A Landau-level droplet of eight spin-polarized fermions at L = 34 with V₁ and V₃ repulsion: bounds from smaller clusters

Eight spin-polarized fermions in the plane are restricted to one Landau level, with orbitals of angular momentum 0, 1, 2, … and total angular momentum L = 34, which leaves 11 states. A pair of relative angular momentum m (odd) has the energy V_m = 1 at m = 1, 0.25 at m = 3 and 0 beyond. Bound the least interaction energy E.

Bounds are rounded outwards (lower ones down, upper ones up), the certificate's constant down, and the first term of each S(x) up. Gaps come from the printed numbers.

The energy is Σ V_m n_m, where n_m ≥ 0 is the mean number of pairs with that m, so conditions on the n_m bound it from below. The m of the 28 pairs sum to 8/2 times the part of L that isn't in the centre of mass, so Σ m n_m ≤ 8·34/2 = 136, a mean m ≤ 34/7. The optimum, on the convex hull of V_m, is n₃ = 2 and n₅ = 26, with V₃ = 0.25 and V₅ = 0, so E ≥ 2·0.25 + 26·0 → 0.50.

The guiding-centre structure factor at wave number √x is a mean square. Averaged over directions, that says S(x) = 4 exp(x/2) + Σ n_m L_m(x) ≥ 0, with Laguerre's L_m. With the first term rounded up, that optimum has S(0.7) ≈ 5.68 + 2·(−0.422) + 26·(−0.573) ≈ −10.1. Imposing it at 19 points up to x = 5 gives 8.07, at n₁ ≈ 4.54, n₃ ≈ 14.13, n₉ ≈ 6.76 and n₁₁ ≈ 2.57 (rounded afterwards). The rounded certificate is V_m ≥ 0.9256 − 0.0981 m + 0.195 L_m(0.7) + 0.57 L_m(0.8) for m = 1, 3, …, 33, so E ≥ 28·0.9256 − 0.0981·136 − 0.195·5.68 − 0.57·5.97 ≥ 8.06. The unrounded certificate, which isn't printed, proves the stronger 8.07.

Clusters give another bound. Let e_k(M) be the least energy of k particles with angular momentum M. Any k of the eight have the same energy per pair as the whole, and a mean internal M ≤ 34(k − 1)/7, so the lower convex hull of e_k over all M ≤ 34 bounds that energy. Only M near the mean are listed, but the hull also takes in the others, bounded by diagonalization or by the hull for k − 1.
k = 3, mean M ≤ 68/7: for M = 5 to 14, e₃ ≥ 1.7812, 1.0312, 1.0312, 1.0078, 0.3377, 0.3377, 0.3377, 0.0757, 0.0757, 0.0757. The hull rests on M = 9 and 12, so E ≥ (28/3)·[(16/21)·0.3377 + (5/21)·0.0757] ≥ 2.56.
k = 4, mean M ≤ 102/7: for M = 10 to 19, e₄ ≥ 2.1759, 2.1759, 1.8916, 1.7468, 1.1318, 1.1318, 1.1009, 1.0927, 0.5133, 0.5133. The hull rests on M = 14 and 18, so E ≥ (28/6)·[(6/7)·1.1318 + (1/7)·0.5133] ≥ 4.86.
k = 5, mean M ≤ 136/7: for M = 15 to 24, e₅ ≥ 3.5592, 3.5592, 3.416, 2.784, 2.7429, 2.2654, 2.2654, 1.9401, 1.9257, 1.8592. The hull rests on M = 15 and 20, so E ≥ (28/10)·[(4/35)·3.5592 + (31/35)·2.2654] ≥ 6.75.
k = 6, mean M ≤ 170/7: for M = 20 to 29, e₆ ≥ 5.6622, 5.1175, 5.1175, 4.8129, 4.5327, 3.9542, 3.9542, 3.6079, 3.6079, 3.3333. The hull rests on M = 21 and 25, so E ≥ (28/15)·[(5/28)·5.1175 + (23/28)·3.9542] ≥ 7.76.
k = 7, mean M ≤ 204/7: for M = 25 to 34, e₇ ≥ 8.1984, 7.7071, 7.2988, 6.8123, 6.8123, 6.601, 6.0287, 5.7974, 5.3408, 5.3408. The hull rests on M = 28 and 33, so E ≥ (28/21)·[(27/35)·6.8123 + (8/35)·5.3408] ≥ 8.63.

From above, the best single configuration, in the orbitals 0, 1, 3, 4, 5, 6, 7, 8, has n₁, n₃, …, n₁₅ ≈ 8.07, 6.46, 4.47, 3.23, 2.49, 1.87, 1.02, 0.39 and, from all its unrounded n_m, E ≤ 9.69. Diagonalization gives 7.66, 6.90, 4.52, 3.02, 2.57, 1.83, 0.98, 0.42 and E ≤ 9.40.
bound | largest matrix | E ≥ | gap/9.40 | time
pairs | 1 | 0.50 | 95% | –
pairs and S(x) | 1 | 8.07 | 14% | 10 ms
k = 3 | 16 | 2.56 | 73% | 10 ms
k = 4 | 47 | 4.86 | 48% | 10 ms
k = 5 | 141 | 6.75 | 28% | 40 ms
k = 6 | 235 | 7.76 | 17% | 60 ms
k = 7 | 82 | 8.63 | 8.2% | 30 ms

For L = 31 to 36, the best of these methods, rerun at each L, put E in [9.81, 10.81], [9.37, 10.27], [8.97, 9.77], [8.63, 9.40], [8.29, 9.03], [7.96, 8.62].